Temple's bound by hand for the lowest Pᵉ level of charges −1, −1, +3 with masses 3, 2, ∞

Particles 1, 2 and 3 have charges −1, −1, +3 and masses 3, 2, ∞, and move in continuous space. With ħ = 1,
H = p₁²/6 + p₂²/4 − 3/r₁ − 3/r₂ + 1/r₁₂,
where r₁ and r₂ are measured from particle 3.
The Pᵉ sector has L = 1 and even parity. It has no s orbitals, so its continuum starts at E∞ = −3.375, the 2p energy of the pair (1, 3). Enclose its lowest level E₁ with a single exponential, relative to the binding energy B = E∞ − E₁.

Bounds are rounded outwards (lower ones down, upper ones up). Gaps and the final percentages come from the printed numbers.

The next level. Removing the positive term 1/r₁₂ lowers the first levels to −5.625 (2p2p), −4.375 (2p3p) and −3.9375 (2p4p). On 2p2p and 2p3p, r₁₂ has the matrix D ≈ [1.0197, −0.25684; −0.25684, 2.1724], and by Cauchy–Schwarz 1/r₁₂ is at least the operator that is D⁻¹ on them and 0 elsewhere (Bazley's projection). Adding D⁻¹ to their energies gives [−4.6142, 0.1195; 0.1195, −3.9006], with eigenvalues −4.6337 and −3.8811. 2p4p and the higher states stay put, so, rounding down, E₂ ≥ −3.938. With no level in between, (H − E₁)(H + 3.938) ≥ 0, which is Temple's E₁ ≥ ⟨H⟩ − σ²/(−3.938 − ⟨H⟩) for a state with ⟨H⟩ < −3.938 and variance σ².

An uncorrelated function. Take φ = A exp(−4.4r₁ − 2.4r₂), with wⱼ = xⱼ + iyⱼ, A = w₁z₂ − z₁w₂ and θᵢ the angle at particle i:
Hφ/φ = −14/3 − 1/(15r₁) − 0.6/r₂ + 1/r₁₂.
Here ⟨1/r₁⟩ = 2.2, ⟨1/r₂⟩ = 1.2 and ⟨1/r₁₂⟩ ≈ 0.9943, so ⟨H⟩ ≈ −4.66667 − 0.14667 − 0.72000 + 0.99430 = −4.53904, which rounds up to −4.5390. Also ⟨1/r₁₂²⟩ ≈ 1.239, ⟨1/r₁²⟩ = 484/75, ⟨1/(r₁r₁₂)⟩ ≈ 2.307, ⟨1/r₂²⟩ = 1.92 and ⟨1/(r₂r₁₂)⟩ ≈ 1.412. The covariances of 1/r₁, 1/r₂ and 1/r₁₂ are
[1.61, 0, 0.120; 0, 0.480, 0.219; 0.120, 0.219, 0.250].
Weighted by the coefficients in Hφ/φ, the diagonal gives 0.007 + 0.173 + 0.250 and the cross terms −0.279, so σ² ≈ 0.151. Subtracting 0.151/0.601 gives −4.791 ≤ E₁ ≤ −4.5390.

A correlated function. Take φ = A exp(−4.4r₁ − 2.8r₂ + 0.3r₁₂):
Hφ/φ ≈ −5.22417 − 1/(15r₁) − 0.2/r₂ + 0.5/r₁₂ + 0.44 cos θ₁ + 0.42 cos θ₂.
Here ⟨1/r₁⟩ ≈ 2.1221, ⟨1/r₂⟩ ≈ 1.2776, ⟨1/r₁₂⟩ ≈ 0.99233, ⟨cos θ₁⟩ ≈ 0.51924 and ⟨cos θ₂⟩ ≈ 0.81595, so ⟨H⟩ ≈ −5.22417 − 0.14147 − 0.25552 + 0.49617 + 0.22847 + 0.34270 = −4.55382, which rounds up to −4.5538. The covariances of 1/r₁, 1/r₂, 1/r₁₂, cos θ₁ and cos θ₂ are
[1.536, −0.01510, 0.1409, −0.1725, 0.1007; −0.01510, 0.5625, 0.2215, 0.1007, −0.09198; 0.1409, 0.2215, 0.2395, −0.03027, −0.04756; −0.1725, 0.1007, −0.03027, 0.1416, −0.02162; 0.1007, −0.09198, −0.04756, −0.02162, 0.04970].
Weighted by the coefficients in Hφ/φ, the diagonal gives 0.00683 + 0.02250 + 0.05988 + 0.02741 + 0.00877 and the cross terms −0.09317, so σ² ≈ 0.03222. Subtracting 0.03222/0.6158 gives −4.6062 ≤ E₁ ≤ −4.5538.

For scale, a separate calculation with 91 Hylleraas terms gives −4.5621003 ≤ E₁ ≤ −4.5620974, whose upper end gives B ≈ 1.19. These are several choices of exp(−αr₁ − βr₂ + γr₁₂), some tuned on a coarse grid:
choice | α, β, γ | E₁ ≤ | σ² | E₁ ≥ | gap/B
hydrogenic | 4.5, 3, 0 | −4.4571 | 0.3347 | −5.102 | 0.54
tuned for ⟨H⟩ at γ = 0 | 4.4, 2.4, 0 | −4.5390 | 0.151 | −4.791 | 0.21
tuned for Temple at γ = 0 | 4.4, 2.4, 0 | −4.5390 | 0.151 | −4.791 | 0.21
tuned for ⟨H⟩ | 4.4, 2.6, 0.25 | −4.5563 | 0.04292 | −4.6258 | 0.058
tuned for Temple | 4.4, 2.8, 0.3 | −4.5538 | 0.03222 | −4.6062 | 0.044
exact cusps | 4.5, 3, 0.6 | −4.5339 | 0.1135 | −4.725 | 0.16

One more term, ψ = (1 + t f) A exp(−4.4r₁ − 2.8r₂ + 0.3r₁₂), with t chosen for the lower bound:
f | t | E₁ ≤ | σ² | E₁ ≥ | gap/B
r₁₂² | −0.018 | −4.5518 | 0.0317 | −4.6035 | 0.043
r₁r₂ cos θ₃ | 0.061 | −4.5549 | 0.02833 | −4.6009 | 0.039
(r₁ − r₂)² | 0.073 | −4.5588 | 0.0185 | −4.5887 | 0.025
r₁r₂ | −0.072 | −4.5517 | 0.0284 | −4.5980 | 0.039
r₁ | −0.061 | −4.5536 | 0.03024 | −4.6028 | 0.041
r₂² | 0.054 | −4.55753 | 0.02893 | −4.6043 | 0.039
The table leaves out f = r₁₂, r₂ and (r₁₂ − r₂), each of which removes under 3% of the lower bound's error. For f = (r₁ − r₂)², in Lehmann's form, E₁ ≥ −3.938 + ‖(H + 3.938)ψ‖²/⟨ψ|H + 3.938|ψ⟩ ≈ −3.938 − (0.41147 + 0.12530t + 1.8939t²)/(0.61584 + 0.64424t − 0.17705t²), which at t = 0.073 is at least −4.5887.

Measured from −4.5620974, that function's upper bound is 0.28% of B higher and its lower bound 2.2% lower, against 89% without repulsion. Bazley's small matrix itself gives E₁ ≥ −4.634, which is 6.0% lower.